OH⁸⁺ at a bond length of 1, lowest π state: finding a lower bound with a short, complete proof

An electron moves around two fixed nuclei on the z axis: A, of charge 8, at z = −0.5, and B, of charge 1, at z = 0.5. Its distances are a from A and b from B. E is the lowest level with angular momentum 1 about the z axis. In atomic units, without the constant Coulomb energy between A and B,
  H = −∇²/2 + V, with V = −8/a − 1/b.
A large variational calculation gives a computed E, which guides the searches but is not used in the proofs. The task is to prove a lower bound without a basis set, and to find an upper bound.

The configurations are |a − b| ≤ 1 ≤ a + b. Let c = (a² + b² − 1)/(2ab), the cosine of the angle between the directions to A and B. The lowest state is unique and has no nodes beyond those that its symmetry forces, so it is χ times a function of a and b, where χ = x + iy. As ∇²χ = 0, ∇²(χf) = χΔf, where Δf = ∇²f + 2∇χ·∇f/χ. Then
  |∇a|² = 1, |∇b|² = 1, ∇a·∇b = c, Δa = 4/a, Δb = 4/b.

The local energy of φ = χ exp(−S) is
  W = Hφ/φ = V + ΔS/2 − |∇S|²/2.
For any state ψ of this form, integration by parts gives ⟨ψ|H − W|ψ⟩ = ∫|∇ψ − ψ∇φ/φ|²/2 ≥ 0, so E ≥ inf W (Barta's inequality). Here S must be finite inside the region. It may have cusps, but no kink across a surface, which would add a delta function to W. To be checked by hand, the proof must be short, so allow at most 30 terms in the numerator of W minus a constant, as one fraction in a and b. Limits are for ε → 0⁺. Proved bounds are rounded outwards, the window comes from the printed bounds, and its percentage is rounded up.

A beam search adds simple terms to S one at a time, within that limit, with constants sized from the variational calculation. At each step it keeps up to three forms of S, judged by their gap to the computed E and the length of the numerator, and in all it tries about 80. The steps below retrace the start of the winning form, and show in hindsight that all but the last fall short of the final bound. Each new term is compared with others that are picked afterwards, from those that do clearly worse, or from the best few of those that are too long for the search.

Start with S = αa + βb, for which
  W = 2(α − 4)/a + (2β − 1)/b − α²/2 − β²/2 − αβc.
A search over simple configurations finds a few that bound inf W from above.
  At a = ε, b = 1 + ε (at A), εW tends to C₁ = 2α − 8, which must not be negative.
  At a = 1.5, b = 0.5 (on the axis, on the side of B), W is W₁ = −α²/2 − αβ − β²/2 + 4α/3 + 4β − 22/3.
So inf W ≤ W₁ + 4C₁/3 = −α²/2 − αβ − β²/2 + 4α + 4β − 18 = −10 − (α + β − 4)²/2. Whatever the coefficients, that is at most −10.

Some candidates for a term γf, with all the coefficients optimized (computed):
  f | terms in the numerator | best γ | inf W
  b²/(0.5 + b²) | 29 | no gain (meaning under about 1% of what is left to gain)
  ln(1 + ab) | 20 | 0.52 | −9.32
  1/(a² + b²) | 46 | no gain
  ln(2 − a + b) | 15 | 0.66 | −8.96
  a/(1 + b) | 21 | −0.69 | −9.74
  ab/(1 + a + b) | 21 | 1.0 | −9.13
  (a − b)⁵ | 48 | no gain
The winning form has f = ln(2 − a + b), for which Δf = −4/(a(2 − a + b)) + 4/(b(2 − a + b)) + 2(c − 1)/(2 − a + b)², so that S = αa + βb + γ ln(2 − a + b).
The winning form has one more term, ln(1 + a + b), which raises inf W to about −8.9248 (computed). But no short proof is found beyond this step, so stop here.
This step's optimum has α ≈ 4.25, β ≈ −0.128 and γ ≈ 0.662, and gives inf W ≈ −8.955. To leave room to round the coefficients, aim for E ≥ −8.96. No short proof of that is found, nor of E ≥ −8.97, so settle for E ≥ −8.99. The best bound proved along the way is E ≥ −8.97, with S = 17a/4 − 3b/20 + 7 ln(2 − a + b)/10, but its proof is not short enough to check by hand.

Round the coefficients to fractions one at a time, optimizing the rest again. Repeat with larger denominators, and keep the shortest proof found. With S = 17a/4 − b/8 + 27 ln(2 − a + b)/40,
  ∂S/∂a = 17/4 − 27/(40(2 − a + b)) = (313 − 170a + 170b)/(40(2 − a + b))
  ∂S/∂b = 27/(40(2 − a + b)) − 1/8 = (17 + 5a − 5b)/(40(2 − a + b))
  ΔS = 17/a − 1/(2b) − 27/(10a(2 − a + b)) + 27/(10b(2 − a + b)) + 27(c − 1)/(20(2 − a + b)²)
Multiply W + 8.99 by D = 3200ab(2 − a + b)², which is positive, one part at a time:
  D(V + 8.99) = −12800a − 102400b + 12800a² + 204672ab − 102400b² − 3200a³ − 134272a²b + 163072ab² − 25600b³ + 28768a³b − 57536a²b² + 28768ab³
  DΔS/2 = −1080 + 5440a + 100160b − 40a² − 105520ab + 105560b² − 800a³ + 28800a²b − 55200ab² + 27200b³
  D|∇S|²/2 = ab(313 − 170a + 170b)² + (17 + 5a − 5b)(313 − 170a + 170b)(−1 + a² + b²) + ab(17 + 5a − 5b)²
    = −5321 + 1325a − 1325b + 6171a² + 96558ab + 6171b² − 1325a³ − 104925a²b + 104925ab² + 1325b³ − 850a⁴ + 30625a³b − 59550a²b² + 30625ab³ − 850b⁴
  N = D(W + 8.99) = 4241 − 8685a − 915b + 6589a² + 2594ab − 3011b² − 2675a³ − 547a²b + 2947ab² + 275b³ + 850a⁴ − 1857a³b + 2014a²b² − 1857ab³ + 850b⁴
Put a = 1 − v + w and b = v + w, with 0 ≤ v ≤ 1 and w ≥ 0. Then
  N = 320 − 593v − 857w + 9685v² − 3428vw + 1543w² − 15400v³ − 3428v²w + 6172vw² + 7428v⁴ + 6172v²w²
Rounding each coefficient down gives N ≥ Q, where
  Q = 320 − 593v − 857w + 9680v² − 3430vw + 1540w² − 15400v³ − 3430v²w + 6170vw² + 7420v⁴ + 6170v²w²
    Its terms come closest to cancelling near v = 1, w = 0.28, so try simple squares, including some that are small there, and choose among them by linear programming:
    = 31(1 + 4v)(2 − 7w)² + 600v²(1 − 3w)² + 190(1 − 3v + 2v²)² + 6560v²(1 − v)² + 6 + 51v + 11w + 50v² + 42vw + 21w² + 170v²w + 94vw² + 100v⁴ + 770v²w²
In the final forms, every term is a product of squares and of factors that are nonnegative in the allowed ranges, so W ≥ −8.99 everywhere, and E ≥ −8.99.

For an upper bound, try ψ = χP exp(−S), with S = α(a + b) and P a polynomial. With the parameters optimized (computed), a constant polynomial gives −6.7490. Add up to three more terms, one at a time, for as long as each closes at least 5% of the gap to the computed E and leaves the working short.
For the first of them, 13 candidates are tried. The best, and a few of those that do clearly worse, would give:
  b⁴: −8.8094
  (a − b)³: −7.5983
  ab: −6.7553
  (a − b)⁴: −6.7802
Keep b⁴.
The other 12 are tried for the next term, and are listed in the same way:
  a: −8.8320
  (a − b)²: −8.8122
  (a − b)³: −8.8300
Keep a.
The other 11 are tried for the next term, and are listed in the same way:
  b: −8.8352
  (a − b)³: −8.8384
  (a − b)⁴: −8.8344
Keep (a − b)³.

Take S = 25(a + b)/7 and P = 2 + 8b⁴ − a − (a − b)³. By the variational principle E ≤ ⟨WP² + |∇P|²/2⟩/⟨P²⟩, where ⟨X⟩ is the mean of X with weight |χ|² exp(−2S). Here
  W = V + ΔS/2 − |∇S|²/2 = −6/(7a) + 43/(7b) − 625(1 + c)/49
  P² = 4 − 4a + a² − 4a³ + 12a²b − 12ab² + 4b³ + 2a⁴ − 6a³b + 6a²b² − 2ab³ + 32b⁴ − 16ab⁴ + a⁶ − 6a⁵b + 15a⁴b² − 20a³b³ + 15a²b⁴ − 6ab⁵ + b⁶ − 16a³b⁴ + 48a²b⁵ − 48ab⁶ + 16b⁷ + 64b⁸
  |∇P|²/2 = 1/2 + 3a²(1 − c) + 6ab(c − 1) + 3b²(1 − c) + 9a⁴(1 − c) + 36a³b(c − 1) + 54a²b²(1 − c) + 36ab³(c − 1) + 9b⁴(1 − c) − 32b³c + 96a²b³(1 − c) + 192ab⁴(c − 1) + 96b⁵(1 − c) + 512b⁶
Put a = 0.5(λ + μ) and b = 0.5(λ − μ). The volume element times |χ|² is proportional to (1 − μ²)(λ² − 1)(λ² − μ²), with μ from −1 to 1 and λ from 1 to ∞. Every integrand is then a polynomial times exp(−kλ), and the integrals Aₙ of λⁿ exp(−kλ) obey Aₙ = A₀ + nAₙ₋₁/k.
With the exact means, ⟨P²⟩ ≈ 44.1996 and ⟨WP² + |∇P|²/2⟩ ≈ −390.591, which proves E ≤ −8.8369.

Together, −8.99 ≤ E ≤ −8.8369, a window of 0.1531. The continuum for this symmetry starts at 0, so the state is bound, and the window is at most 1.8% of its binding energy.